Lower bounds from smaller clusters, for t K⁺ d̄ K⁻

Four point charges move in continuous three-dimensional space, with H = Σ pᵢ²/2mᵢ + Σᵢ<ⱼ qᵢqⱼ/rᵢⱼ and ħ = 1. Particles 1 to 4 are t, d̄, K⁺, K⁻, with charges +1, −1, +1, −1 and masses 26.58, 17.75, 4.672, 4.672 in muon masses, so that energies are in muonic hartree. Only Coulomb forces act, and nothing decays. E is the bottom of the spectrum, at zero total momentum. Labels such as 12 name groups of particles. Bound E by splitting H.

Bounds are rounded outwards (lower ones down, upper ones up), with the hydrogen molecules' inverse masses and each ν in the sums over pairs rounded down. Gaps, and percentages of them, come from the printed numbers.

If H is split into pieces, E is at least the sum of their ground energies. An attraction −g/r with kinetic energy νk²/2, where the momentum k is conjugate to the separation, has the ground energy −g²/(2ν). An isolated pair has ν = 1/mᵢ + 1/mⱼ:
attracting pairs | g | ν | energy alone
12 | 1 | 1/26.58 + 1/17.75 | −5.321
14 | 1 | 1/26.58 + 1/4.672 | −1.987
23 | 1 | 1/17.75 + 1/4.672 | −1.849
34 | 1 | 1/4.672 + 1/4.672 | −1.168

Drop the repulsions (13, 24) and divide each particle's kinetic energy equally among its attractions. Rounded down, the pairs get ν₁₂ = 0.04698; ν₁₄ = 0.1258; ν₂₃ = 0.1351; ν₃₄ = 0.2140, so E ≥ −½[1/0.04698 + 1/0.1258 + 1/0.1351 + 1/0.2140] ≥ −20.655. Better, particle 1 gives all to 12; 2 gives all to 12; 3 gives 0.67 to 23 and 0.33 to 34; 4 gives 0.67 to 14 and 0.33 to 34. Then ν₁₂ = 0.09396; ν₁₄ = ν₂₃ = 0.1434; ν₃₄ = 0.1412, and E ≥ −½[1/0.09396 + 2 × 1/0.1434 + 1/0.1412] ≥ −15.836.

At zero total momentum p₁ can be eliminated, and any combination Σcₙpₙ with cⱼ − cᵢ = 1 (and c₁ = 0) is conjugate to the separation of i and j. A semidefinite program picks
k₁₂ = p₂ + 0.531p₃ + 0.331p₄, ν₁₂ = 0.0903
k₁₄ = 0.08p₂ + 0.266p₃ + p₄, ν₁₄ = 0.1838
k₂₃ = −0.107p₂ + 0.893p₃ + 0.176p₄, ν₂₃ = 0.1888
k₃₄ = −0.031p₂ − 0.523p₃ + 0.477p₄, ν₃₄ = 0.228
To three decimals, Σνk² is 0.094p₂² + 0.251p₃² + 0.251p₄² + 0.075p₂·p₃ + 0.075p₂·p₄ + 0.075p₃·p₄, and twice the kinetic energy is 0.094p₂² + 0.252p₃² + 0.252p₄² + 0.075p₂·p₃ + 0.075p₂·p₄ + 0.075p₃·p₄. Unrounded, the latter minus the former is positive semidefinite. So E ≥ −½[1/0.0903 + 1/0.1838 + 1/0.1888 + 1/0.228] ≥ −13.099.

A triple can also keep part of a repulsion. Each takes a positive part of the kinetic form, which fixes its three ν (rounded here, with their shares of the isolated values; the rest of each is spent in triples that lack that pair). Its energy is at least inf (hφ)/φ for its Hamiltonian h and any φ > 0 (Barta). Here log φ is a polynomial of 255 terms in compactified distances, and Bernstein expansions verify the infimum. With optimized shares:
124: potential −0.5/r₁₂ − 0.82/r₁₄ + 0.79/r₂₄, with ν₁₂ = 0.04661 (50%), ν₁₄ = 0.12460 (50%), ν₂₄ = 0.05828 (22%). Its pair 14 alone would have −2.698, and the triple is above −2.7208.
123: potential −0.5/r₁₂ − 0.81/r₂₃ + 0.8/r₁₃, with ν₁₂ = 0.04727 (50%), ν₂₃ = 0.12369 (46%), ν₁₃ = 0.03852 (15%). Its pair 23 alone would have −2.652, and the triple is above −2.6722.
234: potential −0.19/r₂₃ − 0.51/r₃₄ + 0.21/r₂₄, with ν₂₃ = 0.09646 (36%), ν₃₄ = 0.21215 (50%), ν₂₄ = 0.02647 (9.8%). Its pair 34 alone would have −0.6130, and the triple is above −0.6173.
134: potential −0.18/r₁₄ − 0.49/r₃₄ + 0.2/r₁₃, with ν₁₄ = 0.08634 (34%), ν₃₄ = 0.20216 (47%), ν₁₃ = 0.02974 (12%). Its pair 34 alone would have −0.5938, and the triple is above −0.5988.
So E ≥ −2.7208 − 2.6722 − 0.6173 − 0.5988 ≥ −6.610.

Alternatively, keep all six forces. At each distance R of its nuclei, a hydrogen molecule's electrons lie above the clamped curve W(R), which includes 1/R and is bounded below separately. Let −ε(s) be the resulting lower bound on the nuclear motion sk²/2 + W, so that ε(0) = 1.1746. Let 2 and 4 play the molecule's electrons, with an inverse mass of at least a = 0.05633, and keep only the relative motion of 1 and 3, whose inverse masses, rounded down, add up to ν = 0.25162. Scaling gives s = ν/a ≥ 4.4, and E ≥ −ε/a = −1.0118/0.05633 ≥ −17.963. Better, give a share θ of the whole potential to this molecule, with a = 0.05633, and the rest to a second, of opposite charges, in which 1 and 3 play the electrons, with inverse mass b = 0.03762. What is left lets the nuclei vibrate with s = (0.25162 − 2b)/a ≥ 3.1 and (0.27033 − 2a)/b ≥ 4.1. So E ≥ −1.0118θ²/a − 1.0118(1 − θ)²/b, whose maximum, near θ = 0.600, is at least −10.770. The value ε = 1.0118 isn't set by the well, but is all that is proved about W beyond R = 170.

From above, the separately calculated fragments 12 + 34 give E ≤ −6.489, which 200 correlated Gaussians don't improve. Relative to that energy:
pieces | E ≥ | gap | seconds
pairs, equal shares | −20.655 | 218% | –
pairs, tuned shares | −15.836 | 144% | –
pairs, mixed momenta | −13.099 | 102% | 0.05
triples | −6.610 | 1.9% | 96
one hydrogen molecule | −17.963 | 177% | –
two hydrogen molecules | −10.770 | 66% | –
Thus −6.610 ≤ E ≤ −6.489, from the row for triples. Triples close 98% of the gap that pairs leave.

The rest is uncertified. The triples' own trial energies add up to −6.557, so up to about 44% of their gap comes from bounding them, and the rest from the splitting. With the repulsions dropped, the best triples would give about −12.8. The last column is the loss, relative to |E|, of the best splitting without that triple and its copies.
triple | loss without it
124 | 22%
123 | 22%
234 | 4.1%
134 | 3.6%